Testing 15 moments of five fermion modes

The c are fermion operators, and n = c†c. Does any state have these means?
  (a) ⟨n₁⟩ = 0.5, ⟨n₂⟩ = 0.5, ⟨n₄⟩ = 0.66, ⟨n₁n₂⟩ = 0.08, ⟨n₁n₃⟩ = 0.5, ⟨n₂n₃⟩ = 0.34, ⟨n₃n₄⟩ = 0.48, ⟨n₃n₅⟩ = 0.52, ⟨n₄n₅⟩ = 0.18, ⟨c†₁c₂⟩ = −0.14, ⟨n₁c†₃c₄⟩ = 0.08, ⟨n₂c†₄c₅⟩ = −0.02, ⟨n₃c†₁c₂⟩ = −0.18, ⟨c†₁c†₅c₃c₂⟩ = −0.28, ⟨c†₁c†₅c₄c₂⟩ = 0.32
  (b) ⟨n₁⟩ = 0.42, ⟨n₂⟩ = 0.54, ⟨n₄⟩ = 0.68, ⟨n₁n₂⟩ = 0.02, ⟨n₁n₃⟩ = 0.02, ⟨n₂n₃⟩ = 0.08, ⟨n₃n₄⟩ = 0.38, ⟨n₃n₅⟩ = 0.08, ⟨n₄n₅⟩ = 0.1, ⟨c†₁c₂⟩ = 0.18, ⟨n₁c†₃c₄⟩ = −0.06, ⟨n₂c†₄c₅⟩ = 0.32, ⟨n₃c†₁c₂⟩ = −0.26, ⟨c†₁c†₅c₃c₂⟩ = 0, ⟨c†₁c†₅c₄c₂⟩ = 0
  (c) ⟨n₁⟩ = 0.65, ⟨n₂⟩ = 0.75, ⟨n₄⟩ = 0.15, ⟨n₁n₂⟩ = 0.05, ⟨n₁n₃⟩ = 0, ⟨n₂n₃⟩ = 0.25, ⟨n₃n₄⟩ = 0, ⟨n₃n₅⟩ = 0.1, ⟨n₄n₅⟩ = 0.05, ⟨c†₁c₂⟩ = −0.3, ⟨n₁c†₃c₄⟩ = 0, ⟨n₂c†₄c₅⟩ = −0.2, ⟨n₃c†₁c₂⟩ = −0.2, ⟨c†₁c†₅c₃c₂⟩ = −0.4, ⟨c†₁c†₅c₄c₂⟩ = −0.4
  (d) ⟨n₁⟩ = 0.4, ⟨n₂⟩ = 0.76, ⟨n₄⟩ = 0.8, ⟨n₁n₂⟩ = 0.18, ⟨n₁n₃⟩ = 0.28, ⟨n₂n₃⟩ = 0.48, ⟨n₃n₄⟩ = 0.52, ⟨n₃n₅⟩ = 0.12, ⟨n₄n₅⟩ = 0.22, ⟨c†₁c₂⟩ = 0.22, ⟨n₁c†₃c₄⟩ = 0.26, ⟨n₂c†₄c₅⟩ = 0.2, ⟨n₃c†₁c₂⟩ = 0.28, ⟨c†₁c†₅c₃c₂⟩ = 0.08, ⟨c†₁c†₅c₄c₂⟩ = 0.08

(a) For A = x₁·n₁c₅ + x₂·c†₁c₃c₂ + x₃·n₂c₃ + x₄·c†₄c₅c₃ with real x, every state has ⟨A†A + AA†⟩ = xᵀMx ≥ 0 (the T2 condition). Here Mᵢⱼ is the real part of ⟨Oᵢ†Oⱼ + OⱼOᵢ†⟩, for the operators O in A. The given means are real, so the adjoint of each operator has the same mean:
  M₁₁ = ⟨n₁⟩; M₁₂ = −⟨c†₁c†₅c₃c₂⟩; M₁₃ = 0; M₁₄ = −⟨n₁c†₃c₄⟩
  M₂₂ = ⟨n₁⟩ − ⟨n₁n₂⟩ − ⟨n₁n₃⟩ + ⟨n₂n₃⟩; M₂₃ = −⟨c†₁c₂⟩ + ⟨n₃c†₁c₂⟩; M₂₄ = −⟨c†₁c†₅c₄c₂⟩
  M₃₃ = ⟨n₂⟩; M₃₄ = ⟨n₂c†₄c₅⟩
  M₄₄ = ⟨n₄⟩ − ⟨n₃n₄⟩ + ⟨n₃n₅⟩ − ⟨n₄n₅⟩
With the given numbers, M = [[0.5, 0.28, 0, −0.08], [0.28, 0.26, −0.04, −0.32], [0, −0.04, 0.5, −0.02], [−0.08, −0.32, −0.02, 0.52]]. No principal 2 × 2 minor is negative. Completing squares,
  50xᵀMx = (1/25)(25x₁ + 14x₂ − 4x₄)² + (1/25)(−2x₂ + 25x₃ − x₄)² + (1/3125)(125x₂ − 346x₄)² − (40591/3125)x₄².

The squared forms are independent, so a negative coefficient makes xᵀMx negative for some x, and no state has these means. For example, A = n₁c₅ − 2c†₁c₃c₂ − c†₄c₅c₃ demands 5⟨n₁⟩ + ⟨n₄⟩ − 4⟨n₁n₂⟩ − 4⟨n₁n₃⟩ + 4⟨n₂n₃⟩ − ⟨n₃n₄⟩ + ⟨n₃n₅⟩ − ⟨n₄n₅⟩ + 2⟨n₁c†₃c₄⟩ + 4⟨c†₁c†₅c₃c₂⟩ − 4⟨c†₁c†₅c₄c₂⟩ ≥ 0, but 5·0.5 + 0.66 − 4·0.08 − 4·0.5 + 4·0.34 − 0.48 + 0.52 − 0.18 + 2·0.08 + 4·(−0.28) − 4·0.32 = −0.18.

(b) With the given numbers, M = [[0.42, 0, 0, 0.06], [0, 0.46, −0.44, 0], [0, −0.44, 0.54, 0.32], [0.06, 0, 0.32, 0.28]]. Completing squares,
  50xᵀMx = (3/7)(7x₁ + x₄)² + (1/23)(23x₂ − 22x₃)² + (1/665)(112x₃ + 95x₄)² − (28201/2185)x₃².

No state has these means: A = n₂c₃ + c†₁c₃c₂ − c†₄c₅c₃ demands ⟨n₁⟩ + ⟨n₂⟩ + ⟨n₄⟩ − 2⟨c†₁c₂⟩ − ⟨n₁n₂⟩ − ⟨n₁n₃⟩ + ⟨n₂n₃⟩ − ⟨n₃n₄⟩ + ⟨n₃n₅⟩ − ⟨n₄n₅⟩ − 2⟨n₂c†₄c₅⟩ + 2⟨n₃c†₁c₂⟩ + 2⟨c†₁c†₅c₄c₂⟩ ≥ 0, but 0.42 + 0.54 + 0.68 − 2·0.18 − 0.02 − 0.02 + 0.08 − 0.38 + 0.08 − 0.1 − 2·0.32 + 2·(−0.26) = −0.24.

(c) With the given numbers, M = [[0.65, 0.4, 0, 0], [0.4, 0.85, 0.1, 0.4], [0, 0.1, 0.75, −0.2], [0, 0.4, −0.2, 0.2]]. Completing squares,
  20xᵀMx = (1/13)(13x₁ + 8x₂)² + 4(2x₂ − x₃ + x₄)² + (1/11)(10x₂ + 11x₃)² − (1861/143)x₂².

No state has these means: A = n₁c₅ + n₂c₃ − c†₁c₃c₂ + 2c†₄c₅c₃ demands 2⟨n₁⟩ + ⟨n₂⟩ + 4⟨n₄⟩ + 2⟨c†₁c₂⟩ − ⟨n₁n₂⟩ − ⟨n₁n₃⟩ + ⟨n₂n₃⟩ − 4⟨n₃n₄⟩ + 4⟨n₃n₅⟩ − 4⟨n₄n₅⟩ − 4⟨n₁c†₃c₄⟩ + 4⟨n₂c†₄c₅⟩ − 2⟨n₃c†₁c₂⟩ + 2⟨c†₁c†₅c₃c₂⟩ + 4⟨c†₁c†₅c₄c₂⟩ ≥ 0, but 2·0.65 + 0.75 + 4·0.15 + 2·(−0.3) − 0.05 + 0.25 + 4·0.1 − 4·0.05 + 4·(−0.2) − 2·(−0.2) + 2·(−0.4) + 4·(−0.4) = −0.35.

(d) With the given numbers, M = [[0.4, −0.08, 0, −0.26], [−0.08, 0.42, 0.06, −0.08], [0, 0.06, 0.76, 0.2], [−0.26, −0.08, 0.2, 0.18]]. Completing squares,
  50xᵀMx = (1/20)(20x₁ − 4x₂ − 13x₄)² + (1/220)(−132x₂ + 200x₃ + 11x₄)² − (1/59)(59x₂ − 123x₃)² + (73081/649)x₃².

No state has these means: A = n₁c₅ − n₂c₃ + c†₁c₃c₂ + 2c†₄c₅c₃ demands 2⟨n₁⟩ + ⟨n₂⟩ + 4⟨n₄⟩ + 2⟨c†₁c₂⟩ − ⟨n₁n₂⟩ − ⟨n₁n₃⟩ + ⟨n₂n₃⟩ − 4⟨n₃n₄⟩ + 4⟨n₃n₅⟩ − 4⟨n₄n₅⟩ − 4⟨n₁c†₃c₄⟩ − 4⟨n₂c†₄c₅⟩ − 2⟨n₃c†₁c₂⟩ − 2⟨c†₁c†₅c₃c₂⟩ − 4⟨c†₁c†₅c₄c₂⟩ ≥ 0, but 2·0.4 + 0.76 + 4·0.8 + 2·0.22 − 0.18 − 0.28 + 0.48 − 4·0.52 + 4·0.12 − 4·0.22 − 4·0.26 − 4·0.2 − 2·0.28 − 2·0.08 − 4·0.08 = −0.14.